Klein–Gordon levels of a spinless particle in the cut-off Coulomb potential, from both sides

In the continuum in two dimensions (ħ = c = 1, unit mass), (E − V)²ψ = (1 − ∇²)ψ with V = −0.8/(r + 1). Bound the lowest positive E for m = 0, |m| = 1 and |m| = 2. Errors are relative to the binding energy 1 − E.

Bounds are rounded outwards (lower ones down, upper ones up). Errors come from the printed numbers.

In each sector, and for any φ(r), completing a square gives 1 − ∇² ≥ M = 1 + φ′ + (2|m| + 1)φ/r − φ². A solution needs (E − V)² ≥ M somewhere, and V ≤ 0, so E ≥ inf L with L = V + √M. From above, a trial energy E < 1 is at or above the level once ⟨(E − V)²⟩ ≥ 1 + ⟨p²⟩ in some state, so any reduced radial function u gives E ≤ ⟨V⟩ + √(1 + ⟨p²⟩ − ⟨V²⟩ + ⟨V⟩²). From a simple start, and with coefficients from convex optimization, each step adds the term that does best and can be rounded and proved in interval arithmetic, with near ties going to the shorter formula. A few of the others, picked by rank, are compared with it, using unrounded and uncertified optima. The tables give L at a few radii, the lower bound's error, and the time to round and prove it. Errors are measured from the middle of a validated node count's interval.

Take m = 0.
1. With φ = 0.5, M = 0.5/r + 0.75 and L ≥ 0.716, tightest at r ≈ 1.2.
2. Adding e^(−r) removes 89% of the error. That gain would be 99% as large with r/(1 + r) and 48% with 1/(0.2 + r). With φ = 0.51 − 0.418e^(−r), M = 0.51/r + 0.7399 − 0.418e^(−r)/r + 0.84436e^(−r) − 0.174724e^(−2r) and L ≥ 0.7705, tightest at r ≈ 0.45 and 2.4.
3. Adding 1/(0.5 + r) removes 54% of the error. That gain would be 97% as large with r/(1 + r) and 20% with e^(−10r). With φ = 0.53 − 0.27e^(−r) − 0.13/(0.5 + r), M = 0.53/r + 0.7191 − 0.13/(r(0.5 + r)) + 0.1378/(0.5 + r) + 0.1131/(0.5 + r)² − 0.27e^(−r)/r + 0.5562e^(−r) − 0.0702e^(−r)/(0.5 + r) − 0.0729e^(−2r) and L ≥ 0.774, tightest at r ≈ 0.42 and 2.0.
4. Adding 1/(1 + r) removes 82% of the error. That gain would be 92% as large with r e^(−0.5r) and 11% with r/(0.2 + r). With φ = 0.628 − 0.046e^(−r) − 0.081/(0.5 + r) − 0.42/(1 + r), φ′ + φ/r = 0.628/r + 0.046(r − 1)e^(−r)/r − 0.162/(r(1 + 2r)²) − 0.42/(r(1 + r)²) and L ≥ 0.77643, tightest at r ≈ 0.70 and 3.1.
A node count gives 0.7769487 < E < 0.7769488.
step | L(0.2) | L(0.73) | L(1.7) | L(3.3) | L(6) | error | time
1 | 1.136 | 0.735 | 0.726 | 0.763 | 0.799 | 27% | 10 ms
2 | 0.8006 | 0.7741 | 0.7730 | 0.7735 | 0.7950 | 2.9% | 50 ms
3 | 0.7781 | 0.7755 | 0.7744 | 0.7784 | 0.7963 | 1.3% | 0.1 s
4 | 0.78324 | 0.77646 | 0.77680 | 0.77644 | 0.77716 | 0.23% | 0.2 s
u = √r e^(−0.42r) has ⟨p²⟩ = 0.1764, ⟨V⟩ ≈ −0.293986 and ⟨V²⟩ ≈ 0.104853, so the root is about 1.076092 and E ≤ 0.7822 (2.4%). u = √r e^(−0.537√(r² + 1.44)) has ⟨p²⟩ ≈ 0.1837164, ⟨V⟩ ≈ −0.3035981 and ⟨V²⟩ ≈ 0.1080947, so the root is about 1.0806449 and E ≤ 0.777047 (0.044%). The Schrödinger level, near 0.7877 with its rest mass, is too high by about 4.8%.

Take |m| = 1. As V ≥ −0.8/r, N = ½ + √(1 − 0.64) ≈ 1.10000 gives E ≥ N/√(N² + 0.64) ≥ 0.808 (123%).
1. With φ = 0.37, M = 1.11/r + 0.8631 and L ≥ 0.9079, tightest at r ≈ 4.2.
2. Adding e^(−0.5r) removes 85% of the error. That gain would be 98% as large with r/(0.25 + r²). With φ = 0.368 − 0.195e^(−0.5r), M = 1.104/r + 0.864576 − 0.585e^(−0.5r)/r + 0.24102e^(−0.5r) − 0.038025e^(−r) and L ≥ 0.91313, tightest at r ≈ 5.7.
3. Adding r/(0.5 + r) removes 53% of the error. That gain would be 84% as large with r e^(−0.2r). With φ = 0.1 − 0.1e^(−0.5r) + 0.2855r/(0.5 + r), M = 0.3/r + 0.99 + 1.142/(0.5 + r) − 0.0571r/(0.5 + r) − 0.3e^(−0.5r)/r + 0.07e^(−0.5r) − 0.2855r/(0.5 + r)² − 0.08151025r²/(0.5 + r)² + 0.0571r e^(−0.5r)/(0.5 + r) − 0.01e^(−r) and L ≥ 0.9136, tightest at r ≈ 1.5 and 5.7.
A node count gives 0.9140207 < E < 0.9140208.
step | L(1) | L(2.9) | L(5) | L(8.1) | L(10) | error | time
1 | 1.0047 | 0.9111 | 0.9083 | 0.9122 | 0.9142 | 7.1% | 20 ms
2 | 0.92135 | 0.91397 | 0.91323 | 0.91399 | 0.91530 | 1.0% | 60 ms
3 | 0.91532 | 0.91413 | 0.91366 | 0.91408 | 0.91479 | 0.49% | 0.1 s
u = r^(3/2) e^(−0.35r) has ⟨p²⟩ = 49/400 = 0.1225, ⟨V⟩ ≈ −0.142971 and ⟨V²⟩ ≈ 0.024806, so the root is about 1.057419 and E ≤ 0.91445 (0.50%). u = r^1.7 e^(−0.393r) has ⟨p²⟩ ≈ 0.1211365, ⟨V⟩ ≈ −0.1429495 and ⟨V²⟩ ≈ 0.0243307, so the root is about 1.0569959 and E ≤ 0.914047 (0.031%).

Take |m| = 2. As V ≥ −0.8/r, N = ½ + √(4 − 0.64) ≈ 2.33303 gives E ≥ N/√(N² + 0.64) ≥ 0.9459 (31%).
1. With φ = 0.27, M = 1.35/r + 0.9271 and L ≥ 0.95783, tightest at r ≈ 9.3.
2. Adding r/(1 + r²) removes 97% of the error. That gain would be 96% as large with r/(1 + r). With φ = 0.283 − 0.1826r/(1 + r²), M = 1.415/r + 0.919911 − 1.0956/(1 + r²) + 0.1033516r/(1 + r²) + 0.33185724r²/(1 + r²)² and L ≥ 0.9588, tightest at r ≈ 10.
3. Adding 1/(1 + r) removes 81% of the error. That gain would be 98% as large with e^(−0.1r). With φ = 0.284 − 0.107r/(1 + r²) − 0.0937/(1 + r), M = 1.42/r + 0.919344 − 0.4685/(r(1 + r)) + 0.0532216/(1 + r) − 0.642/(1 + r²) + 0.060776r/(1 + r²) + 0.08492031/(1 + r)² − 0.0200518r/((1 + r)(1 + r²)) + 0.202551r²/(1 + r²)² and L ≥ 0.9588204, tightest at r ≈ 4.8 and 13.
A node count gives 0.958825238 < E < 0.958825239.
step | L(3) | L(6.7) | L(11) | L(16) | L(20) | error | time
1 | 0.97350 | 0.95846 | 0.95794 | 0.95866 | 0.95920 | 2.4% | 20 ms
2 | 0.958831 | 0.958833 | 0.958801 | 0.958827 | 0.958855 | 0.061% | 90 ms
3 | 0.9588818 | 0.9588212 | 0.9588205 | 0.9588206 | 0.9588210 | 0.012% | 0.2 s
u = r^(5/2) e^(−0.26r) has ⟨p²⟩ = 0.0676, ⟨V⟩ ≈ −0.0739059 and ⟨V²⟩ ≈ 0.0064314, so the root is about 1.0327781 and E ≤ 0.958873 (0.12%). u = r^2.67 e^(−0.282r) has ⟨p²⟩ ≈ 0.069794014, ⟨V⟩ ≈ −0.075034244 and ⟨V²⟩ ≈ 0.006558258, so the root is about 1.033859707 and E ≤ 0.95882547 (0.00056%).

Without the node counts, the best bounds above put the steps from one of these levels to the next between 0.1365 and 0.1377, and between 0.04477 and 0.04523.